Raising a 2-RDM bound without knowing the answer: two C–C σ bonds and one C–H σ bond of bicyclo[1.1.1]pentane with its C2–C5 bond stretched to 1.70 Å

Bicyclo[1.1.1]pentane (C₅H₈, SMILES C1C2CC1C2, with its heavy atoms numbered from the left), with its C2–C5 bond stretched from 1.54 to 1.70 Å. Bond lengths in Å: C2–C3 1.53; C5–H12 1.08. We keep 6 electrons in 6 atom-centred combinations of RHF/6-31G orbitals, and freeze the other 32. They are 1 = sp(C2→C3), 2 = sp(C3→C2), 3 = sp(C5→H12), 4 = s(H12), 5 = sp(C2→C5), 6 = sp(C5→C2).

H = Σ h_pq E_pq + ½ Σ (pq|rs)(E_pq E_rs − δ_qr E_ps), where E_pq = a_p†a_q + b_p†b_q, and a and b annihilate up and down electrons. Our bounds are for this finite model, defined by these rounded integrals, with h_pq = h_qp, (pq|rs) = (qp|rs) = (rs|pq) and all others zero. Repulsion integrals under 4 were replaced by their mean field. All energies are in millihartree.
h11 = −2283, h22 = −1921, h33 = −2356, h44 = −1834, h55 = −2342, h66 = −2398, h12 = −426, h13 = 45, h14 = −8, h15 = −160, h16 = −50, h23 = 20, h24 = −14, h25 = −87, h26 = −31, h34 = −413, h35 = −3, h36 = −127, h45 = −28, h46 = −63, h56 = −287
(11|11) = 786, (11|22) = 471, (11|33) = 267, (11|44) = 200, (11|55) = 624, (11|66) = 331, (22|22) = 770, (22|33) = 226, (22|44) = 167, (22|55) = 359, (22|66) = 263, (33|33) = 810, (33|44) = 498, (33|55) = 325, (33|66) = 629, (44|44) = 818, (44|55) = 235, (44|66) = 373, (55|55) = 735, (55|66) = 418, (66|66) = 717
(12|12) = 13, (15|15) = 62, (34|34) = 14, (36|36) = 66, (46|46) = 6, (56|56) = 12
(11|12) = 16, (11|15) = 30, (11|16) = 10, (11|25) = 5, (11|34) = −5, (11|35) = −17, (11|36) = 9, (11|46) = 11, (11|56) = −12, (22|12) = 15, (22|15) = 26, (22|16) = 7, (22|24) = −5, (22|25) = −11, (22|34) = −7, (22|35) = −10, (22|36) = −6, (22|46) = 8, (33|13) = 6, (33|15) = 18, (33|16) = −12, (33|23) = 6, (33|25) = 7, (33|35) = 12, (33|36) = 18, (33|46) = 6, (33|56) = −13, (44|15) = 4, (44|16) = −9, (44|23) = 4, (44|25) = 5, (44|34) = 22, (44|35) = 8, (44|36) = 15, (44|46) = −17, (55|12) = −5, (55|13) = −7, (55|15) = 37, (55|16) = 6, (55|25) = 12, (55|34) = −6, (55|35) = −16, (55|36) = 22, (55|46) = 13, (55|56) = 6, (66|15) = 31, (66|16) = −7, (66|25) = 9, (66|34) = −18, (66|36) = 30, (66|46) = 18, (66|56) = 6
(12|15) = 5, (13|15) = −4, (15|35) = −4, (15|36) = −6, (15|56) = 5, (34|36) = 4, (35|36) = −5, (36|56) = 6

We want a good lower bound on the energy E of the lowest singlet, and will compare with a trial state only at the end. The variational 2-RDM (two-electron reduced density matrix) lower bound, or bootstrap, is a semidefinite program. Its unknowns are the one- and two-body moments (expectation values), and it minimizes ⟨H⟩ under conditions that the true state meets. The moments that it finds, the minimizer, need not be those of any state. They can be taken real, and averaged over spin rotations. We start with the sum rules ⟨N⟩ = 6, ⟨E_pq N⟩ = 6⟨E_pq⟩ and ⟨S²⟩ = 0, and with ⟨O†O⟩ ≥ 0 for every O that removes two electrons (the P condition), adds two (Q) or moves one (G). At each step we try further conditions, going on to larger ones, up to a limit, if none gains much. We shortlist them by their results, and from that list keep the cheapest that gains at least three quarters as much as the best.

For orbital 1, say, α1 = a1†a1, β1 = b1†b1, α1′ = 1 − α1, n1 = E11, q1 = n1 − 1, S1 is its spin, and s1 projects on single occupation. Numbers are computed in floating point unless they are called proved. Proved bounds are rounded outwards. Unproved energies and gains can be off by 1 in their last digit, as we round them so that they add up. Working uses the printed numbers, an expectation value given without working uses the unrounded moments, and a 0 may be a small number rounded.

Step 1. P, Q and G give −9694.251. We show a few of the moments, rounded, in units of 10⁻⁴.
moment | meaning | minimizer
q3 | excess electrons in sp(C5→H12) | 1031
q4 | excess electrons in s(H12) | −993
q6 | excess electrons in sp(C5→C2) | 136
q3q4 | excess electrons in sp(C5→H12) times excess electrons in s(H12) | −4133
q1q2 | excess electrons in sp(C2→C3) times excess electrons in sp(C3→C2) | −4047
q5q6 | excess electrons in sp(C2→C5) times excess electrons in sp(C5→C2) | −3753
S5·S6 | spin correlation of sp(C2→C5) and sp(C5→C2) | −4678
S1·S2 | spin correlation of sp(C2→C3) and sp(C3→C2) | −4424
S3·S4 | spin correlation of sp(C5→H12) and s(H12) | −4361
E21 | an electron from sp(C2→C3) to sp(C3→C2) | 9771
E43 | an electron from sp(C5→H12) to s(H12) | 9736
E65 | an electron from sp(C2→C5) to sp(C5→C2) | 9627

Erdahl's T1 condition is ⟨O†O + OO†⟩ ≥ 0 for any sum O of products of three annihilators. The three-body terms cancel. T2 is like T1, but for products of a creator followed by two annihilators. The negative eigenvalues of the whole T1 matrix, over spin orbitals, add up to −735 in those units, with most weight on products of the orbitals 345 (7%), 125 (7%), 126 (7%) and 346 (7%). Those of T2 add up to −3655, led by 6†56 (3%), 5†56 (3%), 6†34 (2%) and 5†34 (2%).

To find the numbered tests, we scan thousands of simple inequalities at the minimizer, and pick a few that it breaks, favouring short ones with a large estimated gain.

(1) This tests the amplitude for moving two electrons from sp(C2→C3) and sp(C2→C5) to sp(C3→C2) and sp(C5→C2) with the T1 operators u = b1a5a6, v = a1a5b6 and w = a2a6b6, writing (u,v) for ⟨u†v + vu†⟩.
(u,u) = ⟨β1α5α6 + β1′α5′α6′⟩ = ⟨¼ + ¼ q1q5 + ¼ q1q6 + ¼ q5q6 − ⅓ S1·S5 − ⅓ S1·S6 + ⅓ S5·S6⟩ = 2500 + ¼(−332) + ¼(329) + ¼(−3753) − ⅓(212) − ⅓(−214) + ⅓(−4678) ≈ 2.3
(v,v) = ⟨α1α5β6 + α1′α5′β6′⟩ = ⟨¼ + ¼ q1q5 + ¼ q1q6 + ¼ q5q6 + ⅓ S1·S5 − ⅓ S1·S6 − ⅓ S5·S6⟩ = 2500 + ¼(−332) + ¼(329) + ¼(−3753) + ⅓(212) − ⅓(−214) − ⅓(−4678) ≈ 3262
(w,w) = ⟨α2α6β6 + α2′α6′β6′⟩ = ⟨½ − ½ s6 + ½ q2q6⟩ = 5000 − ½(6242) + ½(−310) = 1724
(u,v) = ⟨−a1†b6†b1a6⟩ = ⟨⅔ S1·S6⟩ = ⅔(−214) ≈ −143
(u,w) = ⟨a2†b6†b1a5⟩ = ⟨⅙ E21E65 + ⅓ E61E25⟩ = ⅙(9016) + ⅓(−4754) = −82
(v,w) = ⟨a2†a6†a5a1⟩ = ⟨⅙ E21E65 − ⅙ E61E25⟩ = ⅙(9016) − ⅙(−4754) = 2295
For O = 9u + v − w, (O,O) = 81(2.3) + 3262 + 1724 + 18(−143) − 18(−82) − 2(2295) ≈ −516, which is impossible.

(2) This tests the amplitude for moving two electrons from sp(C2→C3) and sp(C2→C5) to sp(C3→C2) and sp(C5→C2) with the T2 operators u = E26a5, v = E25a6 and w = E16a6.
(u,u) = ⟨½ − ½ q2q5 − ½ q2q6 + ½ q5q6 − 2 S2·S6⟩ = 2701
(v,v) = ⟨½ − ½ q2q5 − ½ q2q6 + ½ q5q6 − 2 S2·S5⟩ = 3555
(w,w) = ⟨½ − ½ s6 − ½ q1q6⟩ = 1714
(u,v) = ⟨−¼ + ¼ q2q5 + ¼ q2q6 − ¼ q5q6 + S2·S5 + S2·S6 − S5·S6⟩ = 3112
(u,w) = ⟨−½ E21E65 − ½ E61E25⟩ = −2131
(v,w) = ⟨½ E61E25⟩ = −2377
For O = 3u − 2v + w, (O,O) = 9(2701) + 4(3555) + 1714 − 12(3112) + 6(−2131) − 4(−2377) = −379, which is impossible.

Braces limit O to some orbitals. Three sets in braces give the orbitals for each of O's three factors. Doublet or quartet limits O to that spin. We can ask that a few orbitals have a positive reduced density matrix, with only the electron numbers and spins that the other orbitals can complete. Its higher moments are new unknowns, shared with any other condition on those orbitals.
A condition's cost is its number of Lagrange multipliers: one for an equation or inequality, and r(r + 1)/2 for each spin block with r rows, which makes 2034 for P, Q and G. Its least eigenvalue is that of its matrix at the current minimizer, in the moments' units, with a row for each distinct product of operators. Its gain is the rise in the bound when we add it and solve again. A density matrix has a row for each allowed state. Higher moments are chosen to make the least eigenvalue as large as possible, even where kept conditions share them.
To search for good orbitals for a type of condition, we estimate the gains of many choices, solve with up to three of the most promising, and list the best. Other candidates may just take the orbitals of a numbered test. In all we solve with 18 conditions, and list 9.
condition | cost | least eigenvalue | gain
(1) alone | 1 | – | 0.155
(2) with any coefficients | 6 | −28 | 0.136
T2 on {1,2}†{6}{5,6} | 24 | −13 | 0.208
T1 on {3,5,6} | 37 | −7.5 | 0.154
quartet T2 on {2,5,6} | 45 | −7.6 | 0.150
T2 on {1,2,3,5}†{6}{5,6} | 88 | −14 | 0.264
T1 on {5}{1,3}{1,2,5,6} | 106 | −12 | 0.499
doublet T2 on {1,2,3,4,5}†{5}{5,6} | 120 | −16 | 0.340
density matrices of all pairs | 225 | −0.24 | 0.002
We keep T1 on {5}{1,3}{1,2,5,6}, and the bound rises to −9693.752.

Step 2. The unit is now 10⁻⁵. From here on we mostly pick moments that have changed a lot, or that a test below depends on.
moment | meaning | last minimizer | minimizer
q3q4 | excess electrons in sp(C5→H12) times excess electrons in s(H12) | −41335 | −41393
S2·S3 | spin correlation of sp(C3→C2) and sp(C5→H12) | −189 | −93
S2·S4 | spin correlation of sp(C3→C2) and s(H12) | −36 | −119
S4·S5 | spin correlation of s(H12) and sp(C2→C5) | 1962 | 1874
E65 | an electron from sp(C2→C5) to sp(C5→C2) | 96269 | 96318

The negative eigenvalues of T1 add up to −7052, led by 345 (8%), 346 (6%), 126 (6%) and 125 (5%). Those of T2 add up to −35656, led by 6†34 (2%), 5†34 (2%), 4†34 (2%) and 3†34 (2%).

(3) This tests the amplitude for moving an electron from sp(C2→C3) to s(H12) with the T1 operators u = a3a4a5, v = a1a2a6 and w = a1a3a5.
(u,u) = ⟨α3α4α5 + α3′α4′α5′⟩ = ⟨¼ + ¼ q3q4 + ¼ q3q5 + ¼ q4q5 + ⅓ S3·S4 + ⅓ S3·S5 + ⅓ S4·S5⟩ = 157
(v,v) = ⟨α1α2α6 + α1′α2′α6′⟩ = ⟨¼ + ¼ q1q2 + ¼ q1q6 + ¼ q2q6 + ⅓ S1·S2 + ⅓ S1·S6 + ⅓ S2·S6⟩ = 157
(w,w) = ⟨α1α3α5 + α1′α3′α5′⟩ = ⟨¼ + ¼ q1q3 + ¼ q1q5 + ¼ q3q5 + ⅓ S1·S3 + ⅓ S1·S5 + ⅓ S3·S5⟩ = 24573
(u,v) = 0
(u,w) = ⟨a4†a1 − a4†a1α3 − a4†a1α5⟩ = ⟨⅙ E41 − ⅙ E41q3 − ⅙ E41q5 + ⅙ E31E43 + ⅙ E51E45⟩ = −1867
(v,w) = ⟨a2†a6†a5a3⟩ = ⟨⅙ E23E65 − ⅙ E63E25⟩ = −858
For O = 11u + 5v + w, (O,O) = 121(157) + 25(157) + 24573 + 110(0) + 22(−1867) + 10(−858) = −2159, which is impossible.

The Brillouin conditions are ⟨[H, E_pq]⟩ = 0, which holds in any eigenstate.
We solve with 16 conditions, and list 7.
condition | cost | least eigenvalue | gain
(3) with any coefficients | 6 | −14 | 0.026
Brillouin conditions | 15 | – | 0.004
T1 on {1,5,6} | 37 | −35 | 0.043
quartet T2 on {3,4,5} | 45 | −47 | 0.043
T1 on {3,5}{4,5}{1,4,6} | 218 | −130 | 0.549
doublet T2 on {4,5,6}†{4}{1,3,4,5} | 231 | −137 | 0.394
T2 on {2,3,5,6}†{4}{2,3,4} | 246 | −111 | 0.275
We keep T1 on {3,5}{4,5}{1,4,6}, and the bound rises to −9693.203.

Step 3. The unit is now 10⁻⁴.
moment | meaning | last minimizer | minimizer
q5q6 | excess electrons in sp(C2→C5) times excess electrons in sp(C5→C2) | −3773 | −3781
S3·S5 | spin correlation of sp(C5→H12) and sp(C2→C5) | −193 | −163
S3·S6 | spin correlation of sp(C5→H12) and sp(C5→C2) | 189 | 157
E65 | an electron from sp(C2→C5) to sp(C5→C2) | 9632 | 9638
E61² | a pair from sp(C2→C3) to sp(C5→C2) | −96 | −89

The negative eigenvalues of T1 add up to −576, led by 125 (6%), 346 (6%), 345 (5%) and 126 (5%). Those of T2 add up to −2750, led by 6†12 (2%), 5†12 (2%), 5†34 (2%) and 1†56 (2%).

T2′ extends T2 by letting each of its two squares add its own single annihilators, on any of the same orbitals, to O.
(4) This tests the amplitude for moving two electrons from sp(C2→C3) and sp(C2→C5) to sp(C3→C2) and sp(C5→C2) with the T2′ operators u = q5a1, v = q6a1, w = E16a6 and x = E26a5.
(u,u) = ⟨1 − s5⟩ = 3787
(v,v) = ⟨1 − s6⟩ = 3789
(w,w) = ⟨½ − ½ s6 − ½ q1q6⟩ = 1725
(x,x) = ⟨½ − ½ q2q5 − ½ q2q6 + ½ q5q6 − 2 S2·S6⟩ = 2732
(u,v) = ⟨q5q6⟩ = −3781
(u,w) = 0
(u,x) = ⟨−½ E51E62⟩ = −81
(v,w) = ⟨−E61²⟩ = 89
(v,x) = ⟨−½ E51E62⟩ = −81
(w,x) = ⟨−½ E21E65 − ½ E61E25⟩ = −2147
For O = 11u + 11v + 7w + 6x, (O,O) = 121(3787) + 121(3789) + 49(1725) + 36(2732) + 242(−3781) + 154(0) + 132(−81) + 154(89) + 132(−81) + 84(−2147) = −3455, which is impossible.

(5) This tests the amplitude for moving two electrons from sp(C2→C3) and sp(C3→C2) to sp(C5→H12) and s(H12) with the T1 operators u = a3a4a6, v = a1a2a6 and w = a1a4a6.
(u,u) = ⟨α3α4α6 + α3′α4′α6′⟩ = ⟨¼ + ¼ q3q4 + ¼ q3q6 + ¼ q4q6 + ⅓ S3·S4 + ⅓ S3·S6 + ⅓ S4·S6⟩ = 7
(v,v) = ⟨α1α2α6 + α1′α2′α6′⟩ = ⟨¼ + ¼ q1q2 + ¼ q1q6 + ¼ q2q6 + ⅓ S1·S2 + ⅓ S1·S6 + ⅓ S2·S6⟩ = 17
(w,w) = ⟨α1α4α6 + α1′α4′α6′⟩ = ⟨¼ + ¼ q1q4 + ¼ q1q6 + ¼ q4q6 + ⅓ S1·S4 + ⅓ S1·S6 + ⅓ S4·S6⟩ = 2533
(u,v) = ⟨a3†a4†a2a1⟩ = ⟨⅙ E31E42 − ⅙ E41E32⟩ = −9
(u,w) = ⟨−a3†a1 + a3†a1α4 + a3†a1α6⟩ = ⟨−⅙ E31 + ⅙ E31q4 + ⅙ E31q6 − ⅙ E41E34 − ⅙ E61E36⟩ = −62
(v,w) = ⟨−a4†a2 + a4†a2α1 + a4†a2α6⟩ = ⟨−⅙ E42 + ⅙ E42q1 + ⅙ E42q6 − ⅙ E12E41 − ⅙ E62E46⟩ = −99
For O = 19u + 14v + w, (O,O) = 361(7) + 196(17) + 2533 + 532(−9) + 38(−62) + 28(−99) = −1524, which is impossible.

We solve with 25 conditions, and list 12.
condition | cost | least eigenvalue | gain
(4) alone | 1 | – | 0.061
(5) alone | 1 | – | 0.074
(4) with any coefficients | 10 | −11 | 0.074
T1 on {1,2,3} | 37 | −1.9 | 0.005
quartet T2 on {1,5,6} | 45 | −5.3 | 0.046
T1 on {1,2,5,6} | 220 | −9.7 | 0.209
doublet T2 on {4,5,6}†{4}{1,3,4,5} | 231 | −5.5 | 0.087
doublet T2 on {1,2,5,6}†{1,6}{5,6} | 406 | −7.6 | 0.121
density matrices of {1,2,3}, {1,5,6}, {2,5,6} and {3,5,6} | 420 | −0.65 | 0.331
T2 on {1,2,5,6}†{6}{1,2,5,6} | 484 | −9.8 | 0.142
T1 on {1,2,3,5,6} | 875 | −18 | 0.943
T2′ on {1,2,6}†{2,5}{1,3,6} | 1252 | −11 | 0.280
We keep T1 on {1,2,3,5,6}, and the bound rises to −9692.260.

Step 4.
moment | meaning | last minimizer | minimizer
q3q4 | excess electrons in sp(C5→H12) times excess electrons in s(H12) | −4152 | −4153
S1·S6 | spin correlation of sp(C2→C3) and sp(C5→C2) | −197 | −165
S2·S6 | spin correlation of sp(C3→C2) and sp(C5→C2) | 189 | 157
E21 | an electron from sp(C2→C3) to sp(C3→C2) | 9772 | 9777
E63E54 | electrons from sp(C5→H12) to sp(C5→C2) and from s(H12) to sp(C2→C5) | 148 | 159

The negative eigenvalues of T1 add up to −236, led by 346 (8%), 345 (7%), 356 (6%) and 125 (6%). Those of T2 add up to −1034, led by 5†34 (4%), 6†34 (4%), 4†34 (3%) and 3†34 (3%).

(6) This tests the amplitude for moving two electrons from s(H12) and sp(C2→C5) to sp(C5→H12) and sp(C5→C2) with the T1 operators u = a3a4b4, v = a3a6b6, w = a4b5a6 and x = a2a3b3.
(u,u) = ⟨α3α4β4 + α3′α4′β4′⟩ = ⟨½ − ½ s4 + ½ q3q4⟩ = 11
(v,v) = ⟨α3α6β6 + α3′α6′β6′⟩ = ⟨½ − ½ s6 + ½ q3q6⟩ = 1769
(w,w) = ⟨α4β5α6 + α4′β5′α6′⟩ = ⟨¼ + ¼ q4q5 + ¼ q4q6 + ¼ q5q6 − ⅓ S4·S5 + ⅓ S4·S6 − ⅓ S5·S6⟩ = 3005
(x,x) = ⟨α2α3β3 + α2′α3′β3′⟩ = ⟨½ − ½ s3 + ½ q2q3⟩ = 2114
(u,v) = ⟨a6†b6†b4a4⟩ = ⟨½ E64²⟩ = −46
(u,w) = ⟨a6†b5†b4a3⟩ = ⟨⅙ E53E64 + ⅓ E63E54⟩ = 82
(u,x) = ⟨−a4†b4†b3a2⟩ = ⟨−½ E42E43⟩ = −135
(v,w) = ⟨−a3†b6†b5a4⟩ = ⟨−⅓ E34E65 − ⅙ E64E35⟩ = −2233
(v,x) = ⟨−a6†b6†b3a2⟩ = ⟨−½ E62E63⟩ = 4
(w,x) = 0
For O = 18u − 2v − 2w + x, (O,O) = 324(11) + 4(1769) + 4(3005) + 2114 − 72(−46) − 72(82) + 36(−135) + 8(−2233) − 4(4) − 4(0) = −558, which is impossible.

We solve with 16 conditions, and list 8.
condition | cost | least eigenvalue | gain
(6) alone | 1 | – | 0.032
density matrices of all pairs | 225 | 0.38 | 0.000
T1 on {3,5}{2,4,6}{3,4,6} | 370 | −5.8 | 0.197
density matrices of {1,2,3}, {1,5,6}, {2,5,6} and {3,5,6} | 420 | −0.26 | 0.076
T1 on {1,3,4,5,6} | 875 | −10 | 0.525
quartet T2 on {2,3,4,5,6} | 1275 | −9.8 | 0.565
doublet T2 on {4,5,6}†{2,4,6}{3,4,5} | 1326 | −7.8 | 0.319
T2 on {4,5,6}†{2,3,4}{4,5,6} | 1626 | −8.1 | 0.385
We keep T1 on {1,3,4,5,6}, and the bound rises to −9691.735.

Step 5.
moment | meaning | last minimizer | minimizer
S3·S5 | spin correlation of sp(C5→H12) and sp(C2→C5) | −145 | −134
S3·S6 | spin correlation of sp(C5→H12) and sp(C5→C2) | 140 | 129
S4·S5 | spin correlation of s(H12) and sp(C2→C5) | 141 | 127
E21 | an electron from sp(C2→C3) to sp(C3→C2) | 9777 | 9781
E65 | an electron from sp(C2→C5) to sp(C5→C2) | 9643 | 9646

The negative eigenvalues of T1 add up to −169, led by 256 (7%), 134 (7%), 456 (6%) and 345 (5%). Those of T2 add up to −675, led by 2†34 (3%), 4†12 (3%), 6†34 (2%) and 4†34 (2%).

We solve with 20 conditions, and list 11.
condition | cost | least eigenvalue | gain
Brillouin conditions | 15 | – | 0.004
quartet T2 on {2,3,4,6} | 300 | −2.6 | 0.012
T1 on {5}{1,2,3,4,6}{1,2,3,4,5,6} | 520 | −4.2 | 0.048
density matrix of {2,3,5,6} | 860 | −0.13 | 0.293
quartet T2 on {2,3,4,5,6} | 1275 | −5.4 | 0.139
doublet T2 on {1,2,3,5}†{1,2,5}{1,2,5,6} | 1830 | −1.5 | 0.019
all of T1 | 2695 | −9.7 | 0.278
T2′ on {1,3,5,6} | 2928 | −2.8 | 0.070
T2′ on {2,3,4,5,6}†{3,4,5}{3,4,6} | 3705 | −6.7 | 0.153
quartet T2 | 4095 | −9.0 | 0.308
T2 on {1,2,3,4,5,6}†{2,3,4,6}{2,3,4,5,6} | 12270 | −9.2 | 0.280
We keep the density matrix of {2,3,5,6}, and the bound rises to −9691.442.

Step 6.
moment | meaning | last minimizer | minimizer
S1·S4 | spin correlation of sp(C2→C3) and s(H12) | −18 | 0
S2·S3 | spin correlation of sp(C3→C2) and sp(C5→H12) | −16 | 1
S2·S4 | spin correlation of sp(C3→C2) and s(H12) | −2 | −20
E21 | an electron from sp(C2→C3) to sp(C3→C2) | 9781 | 9782
E43 | an electron from sp(C5→H12) to s(H12) | 9745 | 9747

The negative eigenvalues of T1 add up to −149, led by 346 (8%), 134 (6%), 126 (6%) and 125 (6%). Those of T2 add up to −562, led by 2†34 (3%), 4†12 (3%), 6†34 (3%) and 2†12 (2%).

condition | cost | least eigenvalue | gain
Brillouin conditions | 15 | – | 0.006
density matrices of all pairs | 225 | 0.27 | 0.000
density matrices of {1,2,3,5} and {3,4,5,6} | 1720 | −0.10 | 0.198
all of T1 | 2695 | −8.4 | 0.154
quartet T2 | 4095 | −7.8 | 0.161
doublet T2 on {1,2,3,4,5,6}†{1,2,3,4}{2,3,4,6} | 9591 | −8.8 | 0.063
T2′ on {1,2,4,5,6}†{1,3,4,5}{1,2,3,4,5,6} | 17363 | −17 | 0.308
We keep T2′ on {1,2,4,5,6}†{1,3,4,5}{1,2,3,4,5,6}, and the bound rises to −9691.134.

We stop here, as the conditions' gains have become small next to their total so far.

How much is still missing? The bound has risen by 3.117, while the sum of T2's negative eigenvalues, in units of 10⁻⁴, has gone from −3655 to −7. But that sum can't see what T2 itself misses, so a small one doesn't mean a small gap. To know, we need an upper bound.
A configuration lists the number of electrons in each orbital. The upper bound comes from a trial state, here the lowest singlet eigenvector, at −9691.034. Its main configurations, with their weights rounded down, are 111111 21.2%, 112011 9.4%, 021111 7.4%, 201111 7.2%, 111102 6.7%, 111120 6.0%. So the gap was 3.217 and is now 0.100, with 97% of it closed.

These six additions cost 20297. Leaving out each addition in turn would lose 0.000, 0.000, 0.010, 0.002, 0.019 and 0.308. So T1 on {3,5}{4,5}{1,4,6}, for one, could now be dropped. For comparison, P, Q and G would leave 0.423 with all of T1 at a cost of 2695, or 0.045 with all of T2′ at a cost of 30201.

For the conditions that we kept, the Lagrange multipliers write H as a constant plus terms with nonnegative expectation values (a sum-of-squares certificate, too long to print). Rounding them and the trial state, checking in exact arithmetic and rounding the result outwards proves −9691.135 ≤ E ≤ −9691.034.
Evaluating the certificate in the trial state shows where the remaining gap is, rounded so as to add up: 0.002 in P, 0.003 in Q, 0.027 in G, 0.007 in T1 on {1,2,3,5,6}, 0.003 in T1 on {1,3,4,5,6}, 0.006 in the density matrix of {2,3,5,6} and 0.052 in T2′ on {1,2,4,5,6}†{1,3,4,5}{1,2,3,4,5,6}. The other conditions have under 0.001 each.